A ladder of bounds on the lowest ¹Σg⁺, ³Σu⁺ and ¹Σu⁺ levels of two electrons on two charges 3/2 at R = 0.8 bohr

Two electrons move in the continuum around fixed point charges: X(1) and X(2) are a distance R apart, where R = 0.8. In atomic units Ĥ = h₁ + h₂ + 1/r₁₂, with h = −∇²/2 − (3/2)/r_X(1) − (3/2)/r_X(2). Energies omit the Coulomb energy among the centres, (9/4)/0.8 = 2.8125. The point group is D∞h, of whose rotations about the z axis only multiples of 45° are used to sort the states. In each of the sectors ¹Σg⁺ (totally symmetric), ³Σu⁺ (transforming like z) and ¹Σu⁺, the levels are E₀ ≤ E₁ ≤ …, with each multiplet counted once. Enclose E₀.

Bounds are rounded outwards (lower ones and ρ down, upper ones up). Percentage gaps come from the printed numbers.

The simplest bound unites the centres. With the hydrogen-like g_A = −∇²/2 − 3/r_A, h = (1/2)g_X(1) + (1/2)g_X(2), so dropping the repulsion and filling each g's shells gives at least −9 for singlets (1s²) and −5.625 for triplets (1s 2s). The states of h below −0.23 are counted by the eigenvalues above 1 of its Birman–Schwinger kernel. Expanding that in 1300 Sturmians, with a bound on the rest, shows that eigenvalue number 31 is at most 0.914, so there are only 30: 6×σg + 4×σu + 4×πu + 2×πg + 2×δg + δu + φu. Gaussian orbitals |i⟩ approximate those, and 2×σu + 2×πu + δg + πg + 2×σg more allow for correlation. Bounds on their residuals prove h ≥ Σ eᵢ|i⟩⟨i| − 0.23(1 − P), where P projects on all 42. These are the main ones used below, with their radius about the centre of charge and their e:

orbital | √⟨r²⟩ | e
1σg | 0.830 | −3.0653
1σu | 1.55 | −1.3245
2σg | 2.63 | −0.9187
2σu | 4.1 | −0.5499
3σg | 3.7 | −0.5099
4σg | 5.5 | −0.4358
3σu | 7.6 | −0.3012
4σu | 6.3 | −0.2831

¹Σg⁺ has 8·9/2 (σg⊗σg) + 6·7/2 (σu⊗σu) + 6·7/2 (πu⊗πu) + 3·4/2 (πg⊗πg) + 3·4/2 (δg⊗δg) + 1·2/2 (δu⊗δu) + 1·2/2 (φu⊗φu) = 92 configurations. ³Σu⁺ has 8·6 (σg⊗σu) + 6·3 (πu⊗πg) + 3·1 (δg⊗δu) = 69 configurations. ¹Σu⁺ has 8·6 (σg⊗σu) + 6·3 (πu⊗πg) + 3·1 (δg⊗δu) = 69 configurations. Without repulsion a configuration has its bare energy, the sum of its e. A state with an electron outside P is only known to lie above −3.0653 − 0.23 = −3.2953, a ceiling on every bound from these orbitals. Bazley's projection restores part of the repulsion: by Cauchy–Schwarz, 1/r₁₂ is at least the operator that is (Q r₁₂ Q)⁻¹ on a set Q of configurations and 0 elsewhere, so that replacement lowers every level.

Alone in Q, a configuration is lifted by 1/⟨r₁₂⟩, which is less than its true ⟨1/r₁₂⟩, while the others stay at their bare energies. The lowest few are:

sector | configuration | bare | ⟨r₁₂⟩ | bare + 1/⟨r₁₂⟩ | ⟨1/r₁₂⟩
¹Σg⁺ | (1σg)² | −3.0653 − 3.0653 = −6.1306 | 1.061 | −5.19 | 1.25
¹Σg⁺ | 1σg 2σg | −3.0653 − 0.9187 = −3.9840 | 2.547 | −3.59 | 0.546
¹Σg⁺ | 1σg 3σg | −3.0653 − 0.5099 = −3.5752 | 3.487 | −3.29 | 0.347
¹Σg⁺ | 1σg 4σg | −3.0653 − 0.4358 = −3.5011 | 5.218 | −3.31 | 0.267
³Σu⁺ | 1σg 1σu | −3.0653 − 1.3245 = −4.3898 | 1.765 | −3.82 | 0.672
³Σu⁺ | 1σg 2σu | −3.0653 − 0.5499 = −3.6152 | 3.882 | −3.36 | 0.323
³Σu⁺ | 1σg 3σu | −3.0653 − 0.3012 = −3.3665 | 7.210 | −3.23 | 0.184
³Σu⁺ | 1σg 4σu | −3.0653 − 0.2831 = −3.3484 | 6.006 | −3.18 | 0.189
¹Σu⁺ | 1σg 1σu | −3.0653 − 1.3245 = −4.3898 | 1.429 | −3.69 | 0.976
¹Σu⁺ | 1σg 2σu | −3.0653 − 0.5499 = −3.6152 | 3.853 | −3.36 | 0.374
¹Σu⁺ | 1σg 3σu | −3.0653 − 0.3012 = −3.3665 | 7.202 | −3.23 | 0.202
¹Σu⁺ | 1σg 4σu | −3.0653 − 0.2831 = −3.3484 | 6.006 | −3.18 | 0.189

With Q made of all configurations of the lowest orbitals (17 s in all), each sector's first two levels are bounded as follows:

orbitals | size of Q in ¹Σg⁺ | E₀ ≥ | E₁ ≥ | size of Q in ³Σu⁺ | E₀ ≥ | E₁ ≥ | size of Q in ¹Σu⁺ | E₀ ≥ | E₁ ≥
1 | 1 | −5.1883 | −3.9840 | 0 | −4.3898 | −3.6152 | 0 | −4.3898 | −3.6152
2 | 2 | −5.1776 | −3.9840 | 1 | −3.8234 | −3.6152 | 1 | −3.6900 | −3.6152
4 | 3 | −5.1721 | −3.9840 | 1 | −3.8234 | −3.6152 | 1 | −3.6900 | −3.6152
5 | 5 | −5.1522 | −3.5752 | 2 | −3.8153 | −3.6152 | 2 | −3.6900 | −3.6152
7 | 10 | −5.1492 | −3.5648 | 6 | −3.8075 | −3.3665 | 6 | −3.6812 | −3.3665
13 | 14 | −5.1471 | −3.5646 | 8 | −3.8067 | −3.3665 | 8 | −3.6794 | −3.3665
17 | 30 | −5.1411 | −3.5594 | 22 | −3.8030 | −3.3438 | 22 | −3.6760 | −3.3229
30 | 49 | −5.1383 | −3.5574 | 34 | −3.8021 | −3.3436 | 34 | −3.6753 | −3.3227
37 | 65 | −5.1246 | −3.5552 | 48 | −3.7933 | −3.3397 | 48 | −3.6553 | −3.3166
42 | 92 | −5.0437 | −3.5317 | 69 | −3.7713 | −3.3346 | 69 | −3.6289 | −3.3075

For a normalized ψ of K symmetrized correlated Gaussians, λ = ⟨Ĥ⟩ is an upper bound and r = (Ĥ − λ)ψ is the residual. If λ < ρ ≤ E₁, then (Ĥ − E₀)(Ĥ − ρ) ≥ 0, which gives Temple's E₀ ≥ λ − ‖r‖²/(ρ − λ). Even with half its kinetic energy, h is certified to stay above −4.7. So with T the electrons' kinetic energy and any s > 0, Ĥ + c ≥ (T + s)/2 for c = 9.4 + s/2. Dividing the product by Ĥ + c discounts the residual's short wavelengths, and gives the weighted bound E₀ ≥ λ − μ(ρ + c)/(ρ − λ) for a certified μ ≥ 2⟨r|(T + s)⁻¹|r⟩. Both norms are rounded up far enough to cover the rounding of λ.

¹Σg⁺ has ρ = −3.532, s = 2 and c = 10.4:

K | λ | ‖r‖² | μ | Temple's bound | weighted bound | seconds
2 | −4.932 | 4.79 | 0.136 | −8.36 | −5.600 | 0.1
4 | −4.969 | 3.00 | 0.0465 | −7.06 | −5.192 | 0.2
8 | −4.9874 | 1.60 | 0.00855 | −6.09 | −5.0278 | 0.6
16 | −4.99022 | 0.722 | 0.00126 | −5.486 | −4.99616 | 1.1
32 | −4.990703 | 0.246 | 0.000112 | −5.160 | −4.991231 | 2.5
64 | −4.9907438 | 0.0886 | 5.81×10⁻⁶ | −5.0515 | −4.9907712 | 6.4
128 | −4.99074575 | 0.0457 | 5.04×10⁻⁷ | −5.0221 | −4.99074813 | 17

In the last row ρ − λ = 1.45874575, so the weighted bound subtracts 5.04×10⁻⁷·6.868/1.45874575 ≤ 0.00000238.

³Σu⁺ has ρ = −3.335, s = 2 and c = 10.4:

K | λ | ‖r‖² | μ | Temple's bound | weighted bound | seconds
4 | −3.718 | 3.16 | 0.0910 | −11.97 | −5.397 | 0.2
8 | −3.755 | 1.90 | 0.0210 | −8.28 | −4.109 | 0.4
16 | −3.7631 | 1.01 | 0.00387 | −6.13 | −3.8270 | 0.9
32 | −3.76450 | 0.354 | 0.000340 | −4.589 | −3.77010 | 2.1
64 | −3.764617 | 0.153 | 3.05×10⁻⁵ | −4.121 | −3.765119 | 5.1
128 | −3.7646273 | 0.0615 | 3.96×10⁻⁶ | −3.908 | −3.7646925 | 15
256 | −3.76462857 | 0.0289 | 4.19×10⁻⁷ | −3.8319 | −3.76463547 | 51

In the last row ρ − λ = 0.42962857, so the weighted bound subtracts 4.19×10⁻⁷·7.065/0.42962857 ≤ 0.00000690.

¹Σu⁺ has ρ = −3.308, s = 2 and c = 10.4:

K | λ | ‖r‖² | μ | Temple's bound | weighted bound | seconds
4 | −3.562 | 3.08 | 0.0974 | −15.7 | −6.282 | 0.2
8 | −3.595 | 2.00 | 0.0288 | −10.57 | −4.307 | 0.4
16 | −3.607 | 1.17 | 0.00574 | −7.53 | −3.744 | 0.9
32 | −3.6096 | 0.454 | 0.000564 | −5.12 | −3.6229 | 1.9
64 | −3.609840 | 0.161 | 3.82×10⁻⁵ | −4.144 | −3.610738 | 4.6
128 | −3.609852 | 0.0557 | 5.23×10⁻⁶ | −3.795 | −3.609975 | 14
256 | −3.6098545 | 0.0341 | 6.06×10⁻⁷ | −3.723 | −3.6098688 | 51

In the last row ρ − λ = 0.3018545, so the weighted bound subtracts 6.06×10⁻⁷·7.092/0.3018545 ≤ 0.0000143.

Here are the lower bounds together. In brackets is each one's gap to the best upper bound, relative to the ionization energy (the ion's ground energy, from a separate trial function, less this level's upper bound: −3.065 + 4.990 = 1.925 for ¹Σg⁺, −3.065 + 3.764 = 0.699 for ³Σu⁺, −3.065 + 3.609 = 0.544 for ¹Σu⁺).

method | ¹Σg⁺ | ³Σu⁺ | ¹Σu⁺
united centres | −9 (208%) | −5.625 (266%) | −9 (991%)
bare | −6.1306 (59%) | −4.3898 (89%) | −4.3898 (143%)
Bazley, one configuration | −5.1883 (10%) | −3.8234 (8.4%) | −3.6900 (15%)
Bazley, 42 orbitals | −5.0437 (2.8%) | −3.7713 (0.95%) | −3.6289 (3.5%)
Temple | −5.0221 (1.6%) | −3.8319 (9.6%) | −3.723 (21%)
weighted | −4.99074813 (0.00012%) | −3.76463547 (0.00099%) | −3.6098688 (0.0026%)
E₀ ∈ | [−4.99074813, −4.99074575] | [−3.76463547, −3.76462857] | [−3.6098688, −3.6098545]

³Σu⁺ − ¹Σg⁺ is in [1.22611028, 1.22611956], and the first row whose bound on ³Σu⁺ proves that order is "bare". ¹Σu⁺ − ¹Σg⁺ is in [1.38087695, 1.38089363], and the first row whose bound on ¹Σu⁺ proves that order is "bare". Adding 2.8125 for the centres puts ¹Σg⁺ above −2.179, at least 0.071 above separated centres with one 1s electron on a charge 3/2 and one 1s electron on another charge 3/2 (−9/8 − 9/8 = −2.25). Adding 2.8125 for the centres puts ³Σu⁺ above −0.953, at least 1.297 above separated centres with one 1s electron on a charge 3/2 and one 1s electron on another charge 3/2. The lowest triplet is ³Σu⁺, as the same methods give ³Πu ≥ −3.5910, ³Σg⁺ ≥ −3.5750 and at least −3.2953 in every other sector. The last trial functions have these means, which are not bounds (Σ runs over the electrons, and equivalent centres are averaged):

state | kinetic energy | r₁₂ | 1/r₁₂ | Σ1/r_X(1)
¹Σg⁺ | 3.200 | 1.25 | 1.037 | 3.076
³Σu⁺ | 2.975 | 2.09 | 0.574 | 2.438
¹Σu⁺ | 2.593 | 2.33 | 0.584 | 2.262